Handy–Bessis bounds for the well 0.5x⁶ + 0.5x⁴ + 5x

A particle on the whole line has H = p² + V, with V = 0.5x⁶ + 0.5x⁴ + 5x and ħ = 2m = 1. Bound the lowest level, E₀.

Bounds, including derived ones, are rounded outwards (lower ones down, upper ones up). Widths come from the printed numbers.

The lowest state has no node, so μₜ = ∫xᵗψ dx are the moments of a positive measure. For a test function h, (H − E)h = R with
  R = −h″ + (0.5x⁶ + 0.5x⁴ + 5x − E)h.
At E = E₀, ∫Rψ dx = 0. Taking h = xᵗ gives
  0.5μₜ₊₆ + 0.5μₜ₊₄ + 5μₜ₊₁ − Eμₜ − t(t − 1)μₜ₋₂ = 0
With μ₀ = 1, in terms of E, μ₁, μ₂, μ₃, μ₄ and μ₅,
  μ₆ = 2E − 10μ₁ − μ₄
  μ₇ = 2Eμ₁ − 10μ₂ − μ₅
  μ₈ = 4 − 2E + 10μ₁ + 2Eμ₂ − 10μ₃ + μ₄
  μ₉ = 12μ₁ − 2Eμ₁ + 10μ₂ + 2Eμ₃ − 10μ₄ + μ₅

Their Hankel matrix must be positive. For instance,
  μ₄μ₆ − μ₅² = 2Eμ₄ − 10μ₁μ₄ − μ₄² − μ₅² ≥ 0
Where that fails, some h has R > 0, which the integral above forbids at E₀. At E = −3,
  h = x⁴ + 4x³ + 2x² − 3x + 5
  h″ = 12x² + 24x + 4
  R = 0.5x¹⁰ + 2x⁹ + 1.5x⁸ + 0.5x⁷ + 3.5x⁶ + 3.5x⁵ + 25.5x⁴ + 22x³ − 21x² − 8x + 11
R is positive, with minimum 1.0 at x ≈ −0.992. As h > 0 too, the local energy E + R/h exceeds E, and E₀ > −3 (Barta).
At E = −0.6,
  h = x⁸ − 10x⁶ + 4x⁵ + 33x⁴ − 29x³ − 23x² + 60x − 30.2
  h″ = 56x⁶ − 300x⁴ + 80x³ + 396x² − 174x − 46
  R = 0.5x¹⁴ − 4.5x¹² + 2x¹¹ + 11.5x¹⁰ − 7.5x⁹ + 5.6x⁸ − 34.5x⁷ − 68.6x⁶ + 197.4x⁵ + 159.7x⁴ − 212.4x³ − 109.8x² + 59x + 27.88
R is positive, with minimum 0.54 at x ≈ −0.499. Here h changes sign at x ≈ −1.85 and 0.776. Kept only where h < 0, so that hR < 0, the test function is a trial state of energy below E, so E₀ < −0.6.
The table has the best bounds found as more moments are used, each with an exactly checked h. Diagonalization guides the search for E. The interval's width is relative to the first excitation energy, E₁ − E₀ ≈ 4.80.

moments up to | matrix size | E₀ | width | seconds
x⁶ | 4 | ≥ −4.1 | — | 0.03
x⁸ | 5 | ≥ −4.1 | — | 0.03
x¹⁰ | 6 | ≥ −2.5 | — | 0.04
x¹² | 7 | [−1.7, 1.0] | 0.56 | 0.05
x¹⁴ | 8 | [−1.6, −0.75] | 0.18 | 0.06
x¹⁶ | 9 | [−1.16, −0.75] | 0.085 | 0.07
x²⁰ | 11 | [−1.065, −1.006] | 0.012 | 0.1
x²⁴ | 13 | [−1.0256, −1.0169] | 0.0018 | 0.2
x²⁸ | 15 | [−1.02233, −1.0211] | 2.6×10⁻⁴ | 0.2
x³² | 17 | [−1.02207, −1.021902] | 3.5×10⁻⁵ | 0.1
x⁴⁰ | 21 | [−1.0219444, −1.0219414] | 6.3×10⁻⁷ | 0.3

Any positive factor may multiply both the measure and the test function, which changes the recursion. With moments up to x¹⁶, and factors scaled to the diagonalized state's size:

factor | E₀ | width
exp(−0.14x²) | [−1.17, −0.87] | 0.063
exp(−0.4x²) | [−1.16, −0.976] | 0.038
exp(−x²) | [−1.044, −0.93] | 0.024
exp(−0.06x⁴) | [−1.058, −0.982] | 0.016
exp(−0.14x⁴) | [−1.030, −1.011] | 0.0040
exp(−0.3x⁴) | ≤ −0.975 | —

With the factor exp(−0.14x⁴),
  R = −h″ + 1.12x³h′ + (0.1864x⁶ + 0.5x⁴ + 1.68x² + 5x − E)h
  0.1864μₜ₊₆ + 0.5μₜ₊₄ + 0.56(2t + 3)μₜ₊₂ + 5μₜ₊₁ − Eμₜ − t(t − 1)μₜ₋₂ = 0
At E = −1.09,
  h = x⁸ + 10x⁷ + 30x⁶ − 50x⁵ − 150x⁴ + 250x³ + 200x² − 609x + 409
  h′ = 8x⁷ + 70x⁶ + 180x⁵ − 250x⁴ − 600x³ + 750x² + 400x − 609
  h″ = 56x⁶ + 420x⁵ + 900x⁴ − 1000x³ − 1800x² + 1500x + 400
  R = 0.1864x¹⁴ + 1.864x¹³ + 6.092x¹² − 4.32x¹¹ − 2.32x¹⁰ + 121.8x⁹ + 265.37x⁸ − 191.6176x⁷ − 1021.0624x⁶ − 269x⁵ + 1175x⁴ + 567.3x³ − 339.88x² − 118.81x + 45.81
R is positive, with minimum 1.2 at x ≈ −0.720. Also h > 0, so E₀ > −1.09.
At E = −0.98,
  h = x⁸ − 9x⁶ + 8x⁵ + 40x⁴ − 55x³ − 46x² + 150x − 93.3
  h′ = 8x⁷ − 54x⁵ + 40x⁴ + 160x³ − 165x² − 92x + 150
  h″ = 56x⁶ − 270x⁴ + 160x³ + 480x² − 330x − 92
  R = 0.1864x¹⁴ − 1.1776x¹² + 1.4912x¹¹ + 13.596x¹⁰ − 1.252x⁹ − 63.1944x⁸ + 13.7x⁷ + 181.18888x⁶ + 5.64x⁵ − 192.77x⁴ − 23.9x³ + 68.176x² + 10.5x + 0.566
R is positive, with minimum 0.17 at x ≈ −0.0764. Here h changes sign at x ≈ −2.22 and 1.09, so E₀ < −0.98.

moments up to | E₀ with this factor | width | seconds
x⁶ | ≥ −2.8 | — | 0.02
x⁸ | [−2.6, 5.6] | 1.7 | 0.04
x¹⁰ | [−1.6, −0.1] | 0.31 | 0.04
x¹² | [−1.14, −0.77] | 0.077 | 0.04
x¹⁴ | [−1.067, −0.995] | 0.015 | 0.05
x¹⁶ | [−1.030, −1.011] | 0.0040 | 0.06
x²⁰ | [−1.0226, −1.0210] | 3.3×10⁻⁴ | 0.09
x²⁴ | [−1.021982, −1.02187] | 2.3×10⁻⁵ | 0.1
x²⁸ | [−1.0219462, −1.0219387] | 1.6×10⁻⁶ | 0.2
x³² | [−1.02194364, −1.02194310] | 1.1×10⁻⁷ | 0.2

Perturbation theory about the oscillator 4x², whose lowest state is exp(−x²), multiplies that state by 1 + h₁ + h₂ + …, with
  h₁ = (−960x + 303x² − 54x⁴ − 16x⁶)/768
  h₂ = (−2160000x + 4867515x² − 2409600x³ + 326025x⁴ + 610560x⁵ − 147300x⁶ + 153600x⁷ − 14460x⁸ + 10944x¹⁰ + 1280x¹²)/5898240
Its partial sums, of the terms as rounded, compare with the best bounds on E₀ as follows.

order | energy term | sum | (sum − nearer bound)/(E₁ − E₀)
0 and 1 | 155/128 ≈ 1.211 | 1.211 | 0.47
2 | ≈ −1.650 | −0.439 | 0.12
3 | ≈ −0.712 | −1.151 | −0.027
4 | ≈ −0.462 | −1.613 | −0.12
5 | ≈ 1.114 | −0.499 | 0.11
6 | ≈ −5.324 | −5.823 | −1.0

Let E* be the lowest level for V = 0.5x⁶ + 0.5x⁴ + 2.5x. With test functions exp(−0.14x⁴) h,
  R = −h″ + 1.12x³h′ + (0.1864x⁶ + 0.5x⁴ + 1.68x² + 2.5x − E)h
  0.1864μₜ₊₆ + 0.5μₜ₊₄ + 0.56(2t + 3)μₜ₊₂ + 2.5μₜ₊₁ − Eμₜ − t(t − 1)μₜ₋₂ = 0
  μ₆ = (1250E − 3125μ₁ − 2100μ₂ − 625μ₄)/233
  μ₇ = (1250Eμ₁ − 3125μ₂ − 3500μ₃ − 625μ₅)/233
  μ₈ = (582500 − 781250E + 1953125μ₁ + 1312500μ₂ + 291250Eμ₂ − 728125μ₃ − 751075μ₄)/54289
At E = 0.3,
  h = x⁶ − 10x⁵ + 14x⁴ + 100x³ − 80x² − 200x + 294
  h′ = 6x⁵ − 50x⁴ + 56x³ + 300x² − 160x − 200
  h″ = 30x⁴ − 200x³ + 168x² + 600x − 160
  R = 0.1864x¹² − 1.864x¹¹ + 3.1096x¹⁰ + 13.64x⁹ + 0.488x⁸ − 57.58x⁷ + 75.7416x⁶ + 442x⁵ + 49.2x⁴ − 590x³ − 150.08x² + 195x + 71.8
R is positive, with minimum 1.4 at x ≈ −0.494. Also h > 0, so E* > 0.3.
At E = 0.7,
  h = x⁶ + 4x⁵ − 2x⁴ − 19x³ + 13x² + 37x − 38
  h′ = 6x⁵ + 20x⁴ − 8x³ − 57x² + 26x + 37
  h″ = 30x⁴ + 80x³ − 24x² − 114x + 26
  R = 0.1864x¹² + 0.7456x¹¹ + 0.1272x¹⁰ − 1.5416x⁹ + 9.8232x⁸ + 29.0168x⁷ − 3.6032x⁶ − 85.06x⁵ − 44.14x⁴ + 69.4x³ + 43.56x² − 6.9x + 0.6
R is positive, with minimum 0.35 at x ≈ 0.0687. Here h changes sign at x ≈ −2.08 and 1.16, so E* < 0.7.
Moments up to x³² put E* in [0.49749100, 0.49749179], and E* − E₀ in [1.51943410, 1.51943543].